Weighted clusters for a Kitaev–Heisenberg-type model on the hyperoctagon lattice, K = (−1, −1), J = 1

Spins 1/2 with Pauli matrices σ = (X, Y, Z) sit on the infinite hyperoctagon lattice (the cubic three-coordinated net (10,3)-a). Its 3D cell has twelve sites (A1 to A12), and A11(−1,0,1) is A11 shifted by (−1,0,1) cells. Each cell's 18 bonds form two symmetry classes:
class 1, K₁ = −1: x-bonds A1–A9, A4–A5, A6–A7, A8–A11(−1,0,1); y-bonds A1–A2, A3–A8, A5–A12(0,1,0), A7–A10; z-bonds A2–A6, A3–A4, A9–A12(0,0,1), A10–A11 (making chains)
class 2, K₂ = −1: x-bonds A2–A3, A10–A12; y-bonds A4–A6(−1,0,0), A9–A11(0,−1,1); z-bonds A1–A8(0,−1,0), A5–A7(−1,1,0) (making dimers)
H = Σ K σᵞᵢσᵞⱼ + J Σ σᵢ·σⱼ counts each bond once, with J = 1. Here γ is the bond's own axis. Bound the ground-state energy per site, e.

Bounds are rounded outwards (lower ones down, upper ones up), and a tiny safety margin can shift even round values. Unless stated otherwise, gaps and percentages come from the printed numbers.

Let k₁, k₂ be the means of ⟨σᵞσᵞ⟩ over each class and c₁, c₂ those of ⟨σ·σ⟩ over each class. Then e = −k₁ − 0.5 k₂ + c₁ + 0.5 c₂. A symmetry that permutes the bonds' axes permutes X, Y and Z with them, by a rotation that includes time reversal if the permutation is odd. One bond is diagonal in Bell states, with levels −2, 2, 0, 0. Term by term, e ≥ −(3/2) × 2 = −3.0000.

Any state bounds e from above. These repeat a unit along the given cell vectors, perhaps with commuting or disjoint gates on top, so that interval arithmetic can evaluate them on the infinite lattice.
optimized unit | repeated by | e ≤
twelve unentangled spins | (1,0,0) (0,1,0) (0,0,1) | −1 + 10⁻⁶
twelve spins with 18 commuting gates exp(−iθSᶻSᶻ), one a bond, in local axes | (1,0,0) (0,1,0) (0,0,1) | −1.3301
one 12-site cluster | (1,0,0) (0,1,0) (0,0,1) | −1.3023
one 16-site and one 8-site cluster joined by four 4-site, two 3-site and one 2-site gate | (1,1,0) (1,0,−1) (1,−1,0) | −1.3834

For Anderson's cluster bound, spread one cell's total couplings, −12 for k₁, −6 for k₂, 12 for c₁ and 6 for c₂, over the matching terms in a cluster, to make an operator W. Averaged over its symmetry copies, ⟨W⟩ = 12e in the ground state, so e ≥ λ/12 for its lowest eigenvalue λ. The weights can be tuned, and other terms added with weights that cancel over equivalent places, since neither changes that average. These are six of 42 clusters tried with tuned weights, each the best trade-off of bound and simplicity in its size range, except V, picked as a weaker contrast:
I, A1 with its three neighbours: A1, A8(0,−1,0), A2, A9
II, A1 with two of its three neighbours and four further sites: A1, A2, A9, A3, A11(0,−1,1), A6, A12(0,0,1)
III, A1 with its three neighbours and four further sites: A1, A8(0,−1,0), A2, A9, A3, A11(0,−1,1), A6, A12(0,0,1)
IV, A1 with its three neighbours and six further sites: A1, A8(0,−1,0), A2, A9, A3(0,−1,0), A11(−1,−1,1), A3, A11(0,−1,1), A6, A12(0,0,1)
V, a class-2 bond with its four neighbours and four further sites: A2, A3, A1, A4, A6, A8, A1(0,1,0), A4(1,0,0), A6(−1,0,0), A8(0,−1,0)
VI, A1 with its three neighbours and eight further sites: A1, A8(0,−1,0), A2, A9, A3(0,−1,0), A11(−1,−1,1), A3, A11(0,−1,1), A6, A12(0,0,1), A2(0,−1,0), A9(−1,0,0)

The table has certified lower bounds on e, with the number of free weights in brackets. The gap is from a row's best bound to the best trial state's energy, relative to that energy's magnitude, 1.3834.
cluster | sites | bonds by class | equal weights | tuned weights | added pair terms | added four-site terms | gap | seconds
I | 4 | 2+1 | −1.7072 | none free | −1.7072 (1) | none free | 23% | <0.1
II | 7 | 4+2 | −1.6783 | −1.6648 (2) | −1.6166 (13) | −1.6102 (31) | 16% | 0.4
III | 8 | 4+3 | −1.7026 | −1.6275 (4) | −1.5996 (23) | not run | 16% | 0.3
IV | 10 | 6+3 | −1.6510 | −1.5844 (6) | −1.5480 (33) | not run | 12% | 1
V | 10 | 4+5 | −1.8225 | −1.6533 (2) | −1.6202 (9) | not run | 17% | 0.6
VI | 12 | 6+5 | −1.7132 | −1.5824 (8) | −1.5443 (55) | not run | 12% | 14
On VI, tuned weights close 40% of the gap from −1.7132 and added pair terms 12%. The 8 sites of III beat the 10 of V by 0.0206.

Number the sites of IV from 1 to 10. Each row's terms share its weight evenly.
for | terms | equal weight | mean in a ground state of that W | tuned weight
k₁ | 1–3, 1–4 | −4 | −0.324 | −7.47
k₁ | 2–5, 2–6 | −4 | −0.537 | −2.27
k₁ | 3–9, 4–10 | −4 | −0.537 | −2.26
k₂ | 1–2 | −2 | −0.324 | −3.75
k₂ | 3–7, 4–8 | −4 | −0.537 | −2.25
c₁ | 1–3, 1–4 | 4 | −1.158 | 7.16
c₁ | 2–5, 2–6 | 4 | −1.771 | 2.43
c₁ | 3–9, 4–10 | 4 | −1.771 | 2.41
c₂ | 1–2 | 2 | −1.158 | 3.59
c₂ | 3–7, 4–8 | 4 | −1.771 | 2.41
Equal weights let c₁ be −1.771 on 3–9 but −1.158 on the equivalent 1–3. Tuning gives these two terms the weights 1.2 and 3.6, and both means become −1.506 in a mixture of the tuned W's lowest states. With these rounded weights, interval Cholesky factorization proves W ≥ −19.0142, so e ≥ −1.5846. The table's −1.5844 comes from a separate certificate, with the weights tuned to seven decimals.

That optimum still tells apart operators that the lattice makes equivalent. Added terms equalize the sets (a), (b) and (c) in turn, each the best of up to four tried, using eleven of the 27 further free weights.
set | added terms | mean just before its turn | weight
(a) | X₁X₅, Y₁Y₆ | 0.309 | −1.7
(a) | Z₁Z₇, Z₁Z₈ | 0.309 | −0.12
(a) | X₂X₃, Y₂Y₄ | 0.335 | 0.34
(a) | X₈X₁₀, Y₇Y₉ | 0.473 | 1.48
(b) | X₁X₃, Y₁Y₄ | −0.527 | 2.57
(b) | Z₁Z₃, Z₁Z₄ | −0.523 | −0.03
(b) | X₂X₅, Y₂Y₆ | −0.550 | −1.45
(b) | Z₂Z₆, Z₂Z₅ | −0.500 | 0.1
(b) | X₃X₉, Y₄Y₁₀ | −0.561 | −2.16
(b) | X₄X₁₀, Y₃Y₉ | −0.489 | 0.97
(c) | X₁X₆, Y₁Y₅ | 0.209 | 0.31
(c) | X₁X₈, Y₁Y₇ | 0.172 | −0.63
(c) | X₂X₄, Y₂Y₃ | 0.195 | −0.64
(c) | Z₇Z₉, Z₈Z₁₀ | 0.267 | 0.96
The ten earlier weights are now −9.37, −0.79, −1.84, −2.81, −3.19, 7.3, 1.75, 2.95, 2.98, 3.02. With this rounding, W ≥ −18.8550, so e ≥ −1.5713, a gain of 0.0133. With unrounded weights, the three steps bring 34%, 37% and 29% of the gain. The table's −1.5480 comes from a separate certificate, with all 33 free weights tuned to seven decimals.

The best lower bound is the table's entry for VI with added pair terms, whose certificate isn't printed. So −1.5443 ≤ e ≤ −1.3834, which is 0.3834 to 0.5443 below the unentangled state's −1. Diagonalizing 12 sites with periods (1,0,0) (0,1,0) (0,0,1) gives an uncertified −1.5584, which the lower bound rules out for the infinite lattice.
uncertified mean | optimum of cluster VI | best trial state | difference × coefficient in e
k₁ | −0.4517 | −0.2968 | −0.1549
k₂ | −0.4417 | −0.5049 | 0.0316
c₁ | −1.4852 | −1.1557 | 0.3295
c₂ | −1.4632 | −1.5541 | −0.0455
The last column adds up to 0.1607, which differs from cluster VI's gap of 0.1609 owing to rounding.

Retuning cluster IV, without added terms, at other values of J gives these bounds, beside its uncertified means:
J | e ≥ | k₁ | k₂ | c₁ | c₂
0.25 | −0.7169 | 0.51 | 0.51 | 0.13 | 0.13
0.5 | −0.7501 | 0.33 | 0.33 | −0.33 | −0.33
0.75 | −1.0370 | −0.31 | −0.31 | −1.34 | −1.34
1.25 | −2.1544 | −0.48 | −0.48 | −1.53 | −1.53
1.5 | −2.7296 | −0.49 | −0.49 | −1.54 | −1.54
2 | −3.8856 | −0.50 | −0.50 | −1.54 | −1.54
Used as a trial state at another J, the original ground state has energy e + (c₁ + 0.5 c₂)(J − 1), which can't be below that row's bound. Since e ≤ −1.3834, J = 2 gives c₁ + 0.5 c₂ ≥ (−3.8856 + 1.3834)/1 ≥ −2.503 and J = 0.75 gives c₁ + 0.5 c₂ ≤ (−1.0370 + 1.3834)/(−0.25) ≤ −1.385.